Casimir bounds for Fe₄ as a square with coupled diagonals

All 4 sites are Fe³⁺ (s = 5/2). H = Σ J Sᵢ·Sⱼ over 6 bonds (model values, cm⁻¹):
J = 60 on 1–3, 2–4
J = 20 on 1–2, 1–4, 2–3
J = 10 on 3–4
Bound E₀, the lowest of its 1296 energies, by splitting H into solvable pieces.

Bounds are rounded outwards (lower ones down, upper ones up). Gaps, the slack and its shares come from the printed numbers.

If H is a sum of pieces, E₀ is at least the sum of their lowest eigenvalues. S(A) sums the spins on the sites A, so S(A)² = Σ s(s+1) + 2Σ Sᵢ·Sⱼ. Two such spins of sizes a and b, coupled to c (written a ⊗ b → c), have S(A)·S(B) = [c(c+1) − a(a+1) − b(b+1)]/2. Images are under (1 2)(3 4).

Minimizing each bond, E₀ ≥ −3×20×(5/2)×(5/2 + 1) − 2×60×(5/2)×(5/2 + 1) − 10×(5/2)×(5/2 + 1) = −1662.5. That would need S₁·S(2,3,4) = −3×8.75 = −26.25, below its minimum −21.25.

A star is a site with some of its neighbours. A linear program shares the couplings among stars:
  10 S₁·S(2,3,4) ≥ −10×(5/2)×(15/2 + 1) = −212.5; likewise S₂·S(1,3,4)
  5 S₃·S(1,2,4) ≥ −5×(5/2)×(15/2 + 1) = −106.25; likewise S₄·S(1,2,3)
  5 S₁·S(3,4) ≥ −5×(5/2)×(5 + 1) = −75; likewise S₂·S(3,4)
  40 S₁·S₃ ≥ −40×(5/2)×(5/2 + 1) = −350; likewise S₂·S₄
Pairs in several pieces get their full J: 2×10 = 20 on 1–2; 40 + 10 + 2×5 = 60 on 1–3; 10 + 2×5 = 20 on 1–4; 2×5 = 10 on 3–4 (and pairs equivalent by symmetry). So E₀ ≥ −2×212.5 − 2×106.25 − 2×75 − 2×350 = −1487.5. No weights do better: ⟨Sᵢ·Sⱼ⟩ = −6.25 on 1–2, 1–4, 2–3, 3–4; −8.75 on 1–3, 2–4 obeys all such inequalities at this energy. But it makes S(1,2,3,4)² = 35 + 2×(−4×6.25 − 2×8.75) = −50, below its minimum 0.

Adding triangles and tetrahedra:
  10 S(1,2,3,4)² ≥ 0
  40 S₁·S₃ ≥ −40×(5/2)×(5/2 + 1) = −350; likewise S₂·S₄
  −10 S₃·S₄ ≥ −10×(5/2)×(5/2) = −62.5
Pairs in several pieces get their full J: 40 + 20 = 60 on 1–3; 20 − 10 = 10 on 3–4 (and pairs equivalent by symmetry). Subtract the squares' s(s+1) terms, 40×8.75 = 350. So E₀ ≥ −2×350 − 62.5 − 350 = −1112.5. Bicliques such as S(1,2)·S(3,4) gain nothing.

Any state's mean energy bounds E₀ from above. A collinear state with 3, 4 down frustrates 1–2, 3–4 and gives −2×375 − 2×125 + 62.5 + 125 = −812.5. In a coupled state Sᵢ acts as gᵢS(A) (projection theorem), with g = 1 at first. Joining A to B adds the energy K times the product S(A)·S(B), where K = Σ J gᵢgⱼ over the bonds between them:
  S₂ with S₄, 5/2 ⊗ 5/2 → 0: product (0 − 8.75 − 8.75)/2 = −8.75, K = 60, energy −525.
  S₁ with S₃, 5/2 ⊗ 5/2 → 0: product (0 − 8.75 − 8.75)/2 = −8.75, K = 60, energy −525.
So E₀ ≤ −2×525 = −1050, with S = 0.

method | certified E₀ | relative gap to −1074.6
6 bonds | ≥ −1662.5 | 55%
+ 16 stars | ≥ −1487.5 | 38%
+ 5 triangles and tetrahedra | ≥ −1112.5 | 3.5%
+ 3 bicliques | ≥ −1112.5 | 3.5%
+ mixtures of S(A)², S(B)², S(A)·S(B) (<0.1 s) | ≥ −1112.5 | 3.5%
SDP, ⟨O†O⟩ ≥ 0 for O linear in the spins (4 moments, <0.1 s) | ≥ −1137.6 | 5.9%
SDP, O quadratic (17 moments, <0.1 s) | ≥ −1077.2 | 0.24%
collinear | ≤ −812.5 | 24%
coupled | ≤ −1050.0 | 2.3%
diagonalization (blocks ≤ 24, <0.1 s) | −1074.7 to −1074.6 | 0

Uncertified ⟨Sᵢ·Sⱼ⟩, averaged over images, in the ground state (coupled state in brackets): 4.10 (0.00) on 1–2, −8.55 (−8.75) on 1–3, −4.31 (0.00) on 1–4, 4.10 (0.00) on 3–4. The last split's slack, −1074.6 + 1112.5 = 37.9, divides among its pieces by how far their means in that state (from unrounded correlations) exceed their minima:
piece | mean | minimum | share with images
−10 S₃·S₄ | −41 | −62.5 | 57%
40 S₁·S₃ | −341.8 | −350 | 43%
10 S(1,2,3,4)² | 0 | 0 | 0%

Diagonalization finds S = 0 for the ground state. It puts other total spins, led by 1, above −1029.1, so at least 45.5 cm⁻¹ higher.